Temple and Schur bounds for Ni₄Cu as an edge-capped square

Sites 1, 2, 3, 4 are Ni²⁺ (s = 1); site 5 is Cu²⁺ (s = 1/2). H = Σ J Sᵢ·Sⱼ over 6 bonds (model values, cm⁻¹):
J = 20 on 2–5
J = 15 on 1–5
J = −8 on 3–4
J = 4 on 1–2, 1–4, 2–3
Bound E(S), the lowest energy of total spin S, and find the ground state's spin.

Bounds are rounded outwards (lower ones down, upper ones up), and the squared elements w and the terms of Schur's sum are rounded up. Errors and differences come from the printed numbers.

With S(…) summing spins, H is H₀ = 4 S₁·S₂ + 15 S(1,2)·S₅ − 8 S₃·S₄ plus V = 4 S₁·S₄ + 4 S₂·S₃ + 5 S₂·S₅. If S(1,2), S(1,2,5) and S(3,4) have spins a, b and c, H₀ has Kambe's levels ε = −5.5 a(a+1) + 7.5 b(b+1) − 4 c(c+1) + 2.375. Piece by piece,
  4 S₂·S(3,5) ≥ −4×1×(3/2 + 1) = −10
  4 S₁·S₄ ≥ −4×1×(1 + 1) = −8
  S₂·S₅ ≥ −(1/2)×(1 + 1) = −1
Pairs in several pieces get their full J: 4 + 1 = 5 on 2–5. So V ≥ −10 − 8 − 1 = −19.

By Weyl, a sector's nth level is at least its nth ε − 19; ρ is this bound for n = 2. Its first Kambe state has ⟨H⟩ = η ≥ E, where each bond of V adds J × projection factors × the dot product of the groups it joins. V's squared elements w to other states follow from 6j symbols, and only nonzero ones are listed. Temple gives E ≥ η − Σw/(ρ − η) if η < ρ. The Schur complement gives E ≥ L if L < ρ and Σ w/(ε − 19 − L) ≤ η − L.

S = 1/2, 9 multiplets: (a, b, c) = (2, 3/2, 2) at ε = −26.5, (1, 1/2, 1) at −11, (2, 3/2, 1) at −10.5, (1, 3/2, 2) at −4.5, …
  η = −26.5 + 4×(3/5)×(1/2)×(−9/2) + 4×(3/5)×(1/2)×(−9/2) + 5×(1/2)×(−3/2) = −41.05, and ρ = −30.
  To (1, 1/2, 1) at −11: w = (4 + 4)²×25/72 < 22.23
  To (1, 3/2, 2) at −4.5: w = (3×4 − 3×4 + 5×5)²×1/80 = 7.8125
  To (2, 5/2, 2) at 11: w = (4 + 4)²×3/200 = 0.96
  To (1, 3/2, 1) at 11.5: w = (4 + 4)²×1/144 < 0.4445
  Temple: E ≥ −41.05 − 31.447/11.05 ≥ −43.90.
  Schur: L = −43.18 works, as 22.23/13.18 + 7.8125/19.68 + 0.96/35.18 + 0.4445/35.68 ≤ 1.687 + 0.397 + 0.028 + 0.013 = 2.125 ≤ 2.13.

S = 3/2, 12 multiplets: (a, b, c) = (1, 1/2, 2) at ε = −27, (2, 3/2, 2) at −26.5, (0, 1/2, 2) at −16, (1, 1/2, 1) at −11, …
  η = −27 + 4×(2/3)×(1/2)×(−3/2) + 4×(2/3)×(1/2)×(−3/2) + 5×(1/2)×(−1) = −33.5, and ρ = −45.5.
  To (0, 1/2, 2) at −16: w = (4 − 4 + 5)²×1/2 = 12.5
  To (2, 3/2, 1) at −10.5: w = (4 + 4)²×5/144 < 2.223
  To (1, 3/2, 2) at −4.5: w = (4 + 4)²×1/16 = 4
  To (0, 1/2, 1) at 0: w = (4 + 4)²×5/18 < 17.78
  Temple fails, as η ≥ ρ.
  Schur: L = −45.51 works, as 12.5/10.51 + 2.223/16.01 + 4/22.01 + 17.78/26.51 ≤ 1.19 + 0.139 + 0.182 + 0.671 = 2.182 ≤ 12.01. Only L < ρ stops L from rising, although V doesn't couple the first state to the second.

S = 5/2, 9 multiplets: (a, b, c) = (1, 1/2, 2) at ε = −27, (2, 3/2, 2) at −26.5, (0, 1/2, 2) at −16, (2, 3/2, 1) at −10.5, …
  η = −27 + 4×(2/3)×(1/2) + 4×(2/3)×(1/2) + 5×(1/2)×(−1) = −161/6, between −26.834 and −26.833, and ρ = −45.5.
  To (0, 1/2, 2) at −16: w = (2×4 − 2×4 − 3×5)²×1/18 = 12.5
  To (2, 3/2, 1) at −10.5: w = (4 + 4)²×5/24 < 13.34
  To (1, 3/2, 2) at −4.5: w = (4 + 4)²×7/72 < 6.223
  Temple fails, as η ≥ ρ.
  Schur: L = −45.51 works, as 12.5/10.51 + 13.34/16.01 + 6.223/22.01 ≤ 1.19 + 0.834 + 0.283 = 2.307 ≤ 18.676. Only L < ρ stops L from rising, although V doesn't couple the first state to the second.

S = 7/2, 4 multiplets: (a, b, c) = (2, 3/2, 2) at ε = −26.5, (1, 3/2, 2) at −4.5, (2, 5/2, 2) at 11, (2, 5/2, 1) at 27.
  η = −26.5 + 4×(3/5)×(1/2)×3 + 4×(3/5)×(1/2)×3 + 5×(1/2)×(−3/2) = −23.05, and ρ = −23.5.
  To (1, 3/2, 2) at −4.5: w = (2×4 − 2×4 − 5×5)²×1/80 = 7.8125
  To (2, 5/2, 2) at 11: w = (4 + 4)²×9/100 = 5.76
  Temple fails, as η ≥ ρ.
  Schur: L = −26.23 works, as 7.8125/2.73 + 5.76/18.23 ≤ 2.862 + 0.316 = 3.178 ≤ 3.18.

Diagonalization certifies −42.240 ≤ E(1/2) ≤ −42.239. Errors from that upper end, relative to η − E ≈ −41.05 + 42.239 = 1.189, with Schur and Ritz keeping the lowest Kambe states exactly:
  Weyl: ≥ −45.5 (274%)
  Temple: ≥ −43.90 (140%)
  1 state: ≥ −43.18 (79%), ≤ −41.05 (100%)
  2 states: ≥ −42.41 (14%), ≤ −41.91 (28%)
  3 states: ≥ −42.41 (14%), ≤ −41.91 (28%)
  5 states: ≥ −42.286 (4.0%), ≤ −42.143 (8.1%)
  8 states: ≥ −42.253 (1.2%), ≤ −42.215 (2.0%)
Second-order perturbation theory, −41.05 − 22.23/15.5 − 7.8125/22 − 0.96/37.5 − 0.4445/38 ≈ −42.88, is too low by 54% of η − E.

For other spins Weyl gives E(9/2) ≥ −8 from (2, 5/2, 2). That leaves S = 1/2, 3/2 and 5/2 open. With every sector diagonalized, E(1/2) ≤ −42.239 and any other spin has E ≥ −38.332, so 1/2 is lowest, by at least 3.907 cm⁻¹.